Gap of an XYZ ferromagnet at its factorizing field on the pyrochlore lattice

Spins ½ sit on the pyrochlore lattice (each site has 6 neighbours). H sums a term h over the bonds: P + 3Q, where P projects on 3|↑↑⟩ − 4|↓↓⟩ and Q on the singlet. Bound the least nonzero level Δ in the limit of large tori.

All bounds are rounded outwards (lower ones down, upper ones up). The percentage width comes from the printed bounds.

In Pauli matrices, h = 1 − (99/100)XX′ − (51/100)YY′ − (1/2)ZZ′ − (7/100)(Z + Z′). The two uniform products of |↑⟩ ± (√3/2)|↓⟩ have zero energy, and overlap by 1/7 per site.

Upper bounds. Call one ground state's spin 0 and the orthogonal spin 1. Then h gives 01 the energy 99/50 and 11 the energy 1/25, with amplitude −51/50 for 01 ↔ 10 and −2√3/25 for 01 ↔ 11. Waves of a few flips become orthogonal to both ground states on large tori. One flip spread evenly over all sites costs 6 × 24/25 = 144/25. The normalized uniform waves of one flip and two on bonds have the matrix [[144/25,−12/25], [−12/25,394/25]], whose lowest level gives Δ ≤ 5.738. Bloch waves of all configurations within 1, 2 moves of one flip (16, 96 per cell, 0.08 s) give 5.738, 5.735, and 99.7% of the best one's weight is on single flips. Allowing up to 4 moves gains nothing in the first 4 digits.

Lower bounds come from H² ≥ γH. In H², products of disjoint bonds are ≥ 0, and adjacent ones obey {h,h′} ≥ −c(h + h′), with c set by the worse parity sector of three spins:
on ↓↑↑, ↑↓↑, ↑↑↓, ↓↓↓: h + h′ = [[93,−75,0,−24], [−75,150,−75,0], [0,−75,93,−24], [−24,0,−24,64]]/50, {h,h′} = [[2700,−6975,6201,−2568], [−6975,11250,−6975,3600], [6201,−6975,2700,−2568], [−2568,3600,−2568,2048]]/2500, c = 0.7529 ≤ 0.753
Also h ≤ h² ≤ 3h. So each bond is left with γ = 1 − 10 × 0.753 ≈ −6.5, which proves nothing.

Knabe's argument squares the star of bonds at each site, which counts each adjacent pair once and each h² twice. The star of 6 has gap ≥ 1.373. Then each bond is left with γ = 1.373 + 1.373 − 3 ≈ −0.25, which proves nothing.
The triangles of bonds have gap 43/25. Square each instead, correct the count of h², and pay c for the adjacent pairs left over. Then each bond is left with γ = 2 × 1.72 − 3 − 6 × 0.753 ≈ −4.1, which proves nothing.

A semidefinite program instead splits H² − γH, sharing out its nearby products and each P and Q among clusters so that every cluster's operator is ≥ 0:
clusters added | shapes so far | unknown weights | Δ ≥ | seconds
three connected sites | 2 | 4 | 1.77 | 0.03
a site with its neighbours and all their mutual bonds | 3 | 15 | 4.12 | 0.2
loops of 3 and 6 sites | 4 | 20 | 4.27 | 0.3
all connected sets of 4 | 8 | 46 | 4.50 | 0.4
all connected sets of 5 | 18 | 164 | 5.54 | 1
two loops with a common bond, up to 7 sites | 19 | 190 | 5.679 | 2
Without the products of disjoint bonds, the last row would give 3.34.

So 5.679 ≤ Δ ≤ 5.735, a width of 0.98% of the upper bound.